The third S level of three bosons on a centre of charge 6, by projecting the repulsion

Three identical spinless bosons of unit mass and charge −1 move around a fixed charge Z = 6. In the continuum and in atomic units, H = Σᵢ(pᵢ²/2 − 6/rᵢ) + Σᵢ<ⱼ 1/rᵢⱼ. The sector S has L = 0 and even parity, with multiplets at E₁ ≤ E₂ ≤ …. Enclose E₃.

Bounds and ranges are rounded outwards (lower ends down, upper ends up), with the blocks' levels rounded down. The shares kept and each step's gap come from the printed numbers.

Without repulsion the orbitals lie at −18/n², and S begins with 1s³ at −54; 1s²2s at −40.5; 1s²3s at −38; 1s²4s at −37.125. So E₃ ≥ −38. As Z → ∞ the third level becomes 1s²3s. The hydrogenic Slater integrals of 1s²3s, in units of Z, are F⁰ = 5/8 for 1s²; F⁰ = 815/8192, G⁰ = 189/32768 for 1s3s.

For a projector P on pair functions, Cauchy–Schwarz gives 1/r₁₂ ≥ P(P r₁₂ P)⁻¹P (Bazley). With a single function this replaces ⟨1/r₁₂⟩ by 1/⟨r₁₂⟩. At Z = 6 the three pairs of 1s²3s S are:
pair | number | ⟨1/r₁₂⟩ | ⟨r₁₂⟩ | share kept
1s² S | 1 | F⁰ = 3.750 | 0.3646 | 73%
1s3s S | 2 | F⁰ + G⁰ = 0.6315 | 2.265 | 70%
Summed over pairs, that keeps 3.63 of a repulsion of 5.01.

Let P cover all pairs from 1s–3s, so that a boson outside this set feels no repulsion. Lower all omitted orbitals of each l to the first of them, written for instance ≥4s (Fox). This comparison Hamiltonian splits into blocks. The inner block, with all three in the set, has ten states, starting at −45.516, −35.579 and −34.159. The others have infinitely degenerate levels. Here are the lowest few, one for each symmetry of the core, which is named by its largest component:
1s² S + ≥4s: −33.160 − 18/16 ≥ −34.285
1s + ≥2p, ≥2p: −18.000 − 18/4 − 18/4 ≥ −27.000
The first undercuts −34.159, so E₃ ≥ −34.285.

Next we add hydrogenic shells or compact orbitals r^(l+j) exp(−12r), j = 0, 1, …, whose one-boson levels are also replaced by lower bounds. Compact (1,1) means one s and one p in all. At each step E₃ lies above the lesser of the two block columns, and below full CI in the same orbitals, all verified in interval arithmetic. Gaps are relative to 4.664, the best CI energy's rise above −38, and times leave out the integrals and the other moves.
step | added | states | inner block's third level | lowest other block | CI | gap | seconds | other moves tried, and their gaps
1 | 1s–3s | 10 | −34.159 | S + ≥4s at −34.285 | −32.443 | 39% | 0.03 | –
2 | 4s | 20 | −34.169 | S + ≥5s at −33.872 | −33.193 | 21% | <0.01 | compact (1,1): 26%
3 | compact (1,1) | 40 | −33.670 | S + ≥5s at −33.381 | −33.246 | 9.1% | 0.01 | 5s: 21%
4 | compact (2,2,1) | 84 | −33.515 | S + ≥5s at −33.242 | −33.295 | 4.7% | 0.02 | 5s: 8.8%
5 | compact (3,3,2,1) | 178 | −33.456 | S + ≥5s at −33.202 | −33.313 | 3.1% | 0.04 | 5s: 4.5%; 2p: 4.6%
6 | compact (5,4,3,2) | 409 | −33.418 | S + ≥5s at −33.185 | −33.326 | 2.0% | 0.05 | 5s: 2.8%; 2p: 3.0%
7 | compact (7,6,5,4,3) | 1355 | −33.390 | S + ≥5s at −33.167 | −33.333 | 1.2% | 0.1 | 5s: 1.8%; 2p: 2.0%
8 | 5s | 1485 | −33.388 | S + ≥6s at −32.947 | −33.335 | 1.1% | 0.1 | 2p: 1.2%
9 | 6s | 1628 | −33.387 | S + ≥7s at −32.815 | −33.336 | 1.1% | 0.2 | 2p: 1.1%
Step 2 moves the limiting block's ≥4s to ≥5s, worth 18(1/16 − 1/25) = 0.405, and the bound, now set by the inner block, gains 0.116. Thus −33.387 ≤ E₃ ≤ −33.336, from step 9.

These diagnostics are uncertified, and use unrounded values. The last CI state's repulsion of 4.30 comes mainly from the pair symmetries below. The fourth column is the share that the projection misses in each step's own CI state. The last is how far the third inner level, whichever state that then is, falls if this symmetry's repulsion is dropped.
symmetry | pairs | repulsion | missed at steps 1–9 | fall
S | 3.00 | 4.30 | 30%, 20%, 5.4%, 2.8%, 2.0%, 1.5%, 1.0%, 1.0%, 1.0% | 4.61
In all 0.044 is missed, 99.98% of it in S pairs, against a last gap of 0.051. Traces aside, the CI state (in brackets, the inner block's) has 2.999 (2.999) s bosons, and in unscreened orbitals it includes 54% (57%) 1s²3s, 37% (34%) 1s²4s, 5.5% (5.5%) 1s²2s and 0.86% (0.76%) 1s²5s.

The S continuum starts at the lowest S level of two bosons, which a separate calculation puts in [−32.407, −32.406]. So E₃ is bound by 0.929 to 0.981. Step 9's other eigenvalues put E₁ in [−43.657, −43.549] and E₂ in [−34.615, −34.557]. With the inner block's next level in place of its third, the lower bound on E₄ first clears −33.336 at step 4, with −33.242, and reaches −32.970 at step 9, which proves E₄ − E₃ ≥ 0.366.

Beyond first order, Δ = E₃ + (19/18)Z² − 0.83551Z lies in [−0.401, −0.349]. Projection and CI at other charges give:
Z = 4 (1s–5s, 2p + 25 compact): E₃ in [−13.925, −13.898], Δ in [−0.379, −0.351]
Z = 10 (1s–7s + 25 compact): E₃ in [−97.646, −97.544], Δ in [−0.446, −0.343]